Young-diagram inequalities for the SU(4) double comb

For each n ∈ ℤ, the sites aₙ, bₙ and cₙ have four states (colours), P swaps two sites, and

H = Σₙ [2 P(bₙ, bₙ₊₁) − 3 [P(aₙ, bₙ) + P(bₙ, cₙ)]].

Bound the ground-state energy per cell, e, in exact rationals.

Bounds and percentage ranges are rounded outwards (lower ends down, upper ends up). The gap and percentages come from the printed bounds.

Averaged over n, let x = ⟨P(bₙ, bₙ₊₁)⟩ and y = ⟨P(aₙ, bₙ) + P(bₙ, cₙ)⟩/2, so that e = 2x − 6y. A block here is two groups of sites, with one coupling inside each and one between them. The sum P(A) of all swaps in a group equals Σ(column − row) over the boxes of its Young diagram, which has at most four rows and is written by row lengths. The swaps across are P(A; B) = P(A ∪ B) − P(A) − P(B), and α⊗β → γ gives the diagrams of A, B and A ∪ B. A block's lowest level, averaged over its images under the lattice's symmetries, is a linear inequality on the means, and a linear program combines these.

Single bonds give x ≥ −1 and y ≤ 1, so e ≥ −2 − 6 = −8. Such blocks of three, four, five or six gain nothing in x and y alone.

All two-group blocks of up to six among seven consecutive sites (ordered a₁, b₁, c₁, a₂, …), with 10 unknowns, stay at −8.

From above, take products of antisymmetrized blocks. A swap is −1 inside one, and between blocks its mean is the chance of equal colours. Periods of 1, 2, 3 and 4 cells were searched.
- Single sites, repeated every two cells: give colour 1 to a₁, b₁, c₁ and colour 2 to a₂, b₂, c₂. Then x = 0 and y = 1, so e ≤ −6.
- Pairs: nothing lower was found.
- Up to four sites: nothing lower was found.

Numerically, weighted clusters of 8 sites certify e ≥ −6.863 (2 s for the best cluster tried), and a matrix-product state of bond dimension 32 certifies e ≤ −6.694 (8 s). The gap between the rational bounds −8 and −6 is 2.00, about 35% of the best upper bound's depth below the infinite-temperature energy of −1. By the numerical bounds, the rational lower bound's own error is 56 to 66% of that gap.

The matrix-product state has x = −0.428 and y = 0.973 (uncertified). Its excess over −8 is the sum of each inequality's slack times its multiplier:

inequality | slack | multiplier | product
x ≥ −1 | 0.572 | 2 | 1.144
y ≤ 1 | 0.027 | 6 | 0.162

These products, from the rounded means, add up to 1.306.